Error bounds on the dipole moment μ_z of GeCl

GeCl has a bond of 2.20 Å, with z pointing from Ge to Cl. Ĥ is the Coulomb Hamiltonian of 11 electrons (38 more are frozen) in 8 orbitals: 9σ² 10σ² 5π⁴ 11σ² 6π¹ of Hartree–Fock (ROHF) in cc-pVTZ, and the 2 virtual combinations closest to the STO-3G space. Its rounded integrals define a finite-basis problem, not the continuum one. Energies are in mEh, with totals counted from E(ROHF) = −2534.942 Eh. The spin-averaged Fock levels are 9σ −1073 (92% on Cl), 10σ −627 (62% on Ge), 5π −466/−463, 11σ −429 (55% on Ge), 6π −112/69 and 12σ 238 (74% on Ge). Percentages are uncertified weights of orbitals on atoms and, below, of vectors in excitations i → a of the ROHF determinant (only the largest are listed).

ψ is the lowest of 252 ²B₁ states (in C₂v), and A is the dipole moment μ_z, Σqz over all charges q, about the centre of nuclear charge (in D). Operators are projected on these states. Atomic orbitals are the valence STO-3G functions, projected on the active orbitals and Löwdin-orthogonalized. Enclose ⟨A⟩ in ψ from the means E, a and standard deviations σ, Δ of Ĥ, A in trial states φ: configuration interaction truncated by excitation rank. A sharp floor under the second level may be used. Bounds are rounded outwards. Widths are taken from the printed bounds; other table entries, intermediate steps and diagnostics use unrounded values.

As an exception, ratios quoted in the text come from the printed numbers. Bounds on sin θ are rounded up, and the worst-case cos θ down.

The one-electron matrix of A has the rounded eigenvalues −9.31, −6.74, −6.65, −4.58, 0.89, 3.59, 3.97, 7.03, and the frozen electrons add 33.58. Filling the unrounded ones from either end with 6 up spins and 5 down spins gives A₋ = −15.7 ≤ A ≤ A₊ = 48.8. Shell by shell, ROHF gives 33.576 (frozen electrons) − 2×6.150 (9σ) − 2×1.080 (10σ) − 4×6.375 (5π) + 2×0.314 (11σ) + 3.685 (6π) ≈ −2.07. The determinant's Δ² = 2×4.40² (11σ → 12σ) + 2×1.89² (5π → 6π) + 1.72² (5π → 6π) + … ≈ 7.02², and its σ² = 159² is 21% 11σ² → 12σ², 14% 10σ² → 12σ² and 13% 5π 11σ → 6π 12σ. The second ²B₁ level (89% 5π → 6π), rounded down, is β = 217. A verified Cholesky factorization of Ĥ − β plus a rank-one term proves that only ψ lies below it (this step needs the whole matrix, and is not timed below).

Write ψ = φ cos θ + χ sin θ, with χ ⊥ φ. Any admixture of levels above β adds to the spread of φ's energy, so (Temple, Eckart) tan θ ≤ σ/(β − E), which for CIS is 157.7/(217 + 0.6): at worst, sin θ = 0.587 and cos θ = 0.8095. If B ⪰ 0 has mean b in φ, Cauchy–Schwarz gives ⟨B⟩ ≥ ⟨ψ|B|φ⟩²/b ≥ (b cos θ − Δ sin θ)²/b for a positive bracket (Weinhold). Here a = −2.05 and Δ = 7.013. For B = A + 15.7 the bracket is 13.65×0.8095 − 7.013×0.587 = 6.93, so ⟨A⟩ ≥ −15.7 + 6.93²/13.65 ≈ −12.2. For B = 48.8 − A the bracket is 50.85×0.8095 − 7.013×0.587 = 37.05, so ⟨A⟩ ≤ 48.8 − 37.05²/50.85 ≈ 21.9.

The same steps for each trial state, with the milliseconds taken to find it, give:
φ | dimension | ms | E | σ | a | Δ | sin θ ≤ | lower | upper
ROHF | 1 | <0.1 | 0.0 | 159 | −2.07 | 7.02 | 0.590 | −12.3 | 22.0
CIS | 10 | 0.2 | −0.6 | 158 | −2.05 | 7.01 | 0.587 | −12.2 | 21.9
CISD | 57 | 0.2 | −26.4 | 41.5 | −1.75 | 6.56 | 0.168 | −4.3 | 1.9
CISDT | 152 | 0.8 | −27.2 | 20.9 | −1.75 | 6.47 | 0.0852 | −3.0 | −0.2
CISDTQ | 234 | 2 | −27.5 | 2.64 | −1.75 | 6.46 | 0.0108 | −1.89 | −1.60

The ROHF value, −2.072, is first excluded by CISDTQ, and that proves that correlation in this space raises ⟨A⟩ by 0.18 to 0.48 D. ⟨A⟩ is negative, as CISDT is the first to prove, so that the Cl end is the negative one. The width at CISDTQ is 89% of 0.325, the distance from ROHF's −2.072 to the uncertified true −1.747.

Diagonalization (uncertified) gives E₀ = −27.46 and ⟨A⟩ = −1.747, and locates the slack. For some of the trial states, the table compares the bound on sin θ that an exact E₀ would allow with the true value, and then shows what the error χ is made of and how much it changes ⟨A⟩:
φ | E − E₀ | Eckart's √((E − E₀)/(β − E₀)) | true sin θ | χ | unsigned cosine of χ and (A − a)φ | linear term, sin 2θ ⟨χ, Aφ⟩ | ⟨A⟩ − a
CIS | 27 | 0.34 | 0.18 | 92% doubles | 0.11 | 0.29 | 0.30
CISD | 1.0 | 0.065 | 0.028 | 70% triples | 0.026 | −0.0095 | −0.0021
CISDT | 0.24 | 0.032 | 0.012 | 95% quadruples | 0.028 | 0.0043 | 0.0052
CISDTQ | 0.0027 | 0.0033 | 0.0011 | 95% 5-fold excitations | 0.0098 | −0.00013 | −0.00011

At CISD, the bound on sin θ is 6.0 times the truth: it allows for an error only 244 above E₀, while the root-mean-square excitation is 1480. For CISD, (A − a)φ is 94% singles and χ mainly triples, and taking the two as parallel overstates the linear term 38-fold.

With CISDTQ's sin θ ≤ 0.0108, other observables are bounded too:
observable | range | ROHF | a | Δ | lower | upper
occupation of 6π, the number of electrons in that shell | [0, 4] | 1 | 1.042 | 0.272 | 1.036 | 1.049
Ge–Cl spin correlation, the scalar product of the valence spins on the two atoms | [−2.5, 0] | −0.355 | −0.434 | 0.567 | −0.447 | −0.421

Varying Ge–Cl, with new orbitals, CISDTQ gives:
Ge–Cl | β − E | σ | sin θ ≤ | range | a | Δ | lower | upper
1.90 Å | 299 | 2.77 | 0.00924 | [−13.5, 44.1] | 0.34 | 6.07 | 0.22 | 0.46
2.20 Å | 244 | 2.64 | 0.0108 | [−15.7, 48.8] | −1.75 | 6.46 | −1.89 | −1.60
2.60 Å | 186 | 2.77 | 0.0150 | [−18, 55.8] | −4.43 | 6.93 | −4.64 | −4.20
3.00 Å | 142 | 2.51 | 0.0177 | [−20, 63.2] | −6.86 | 7.41 | −7.13 | −6.57
3.50 Å | 107 | 1.75 | 0.0164 | [−22.3, 72.8] | −9.72 | 8.04 | −9.99 | −9.43

So ⟨A⟩ falls at each step from 1.90 Å to 3.50 Å, and it has opposite signs at 1.90 Å and 2.20 Å.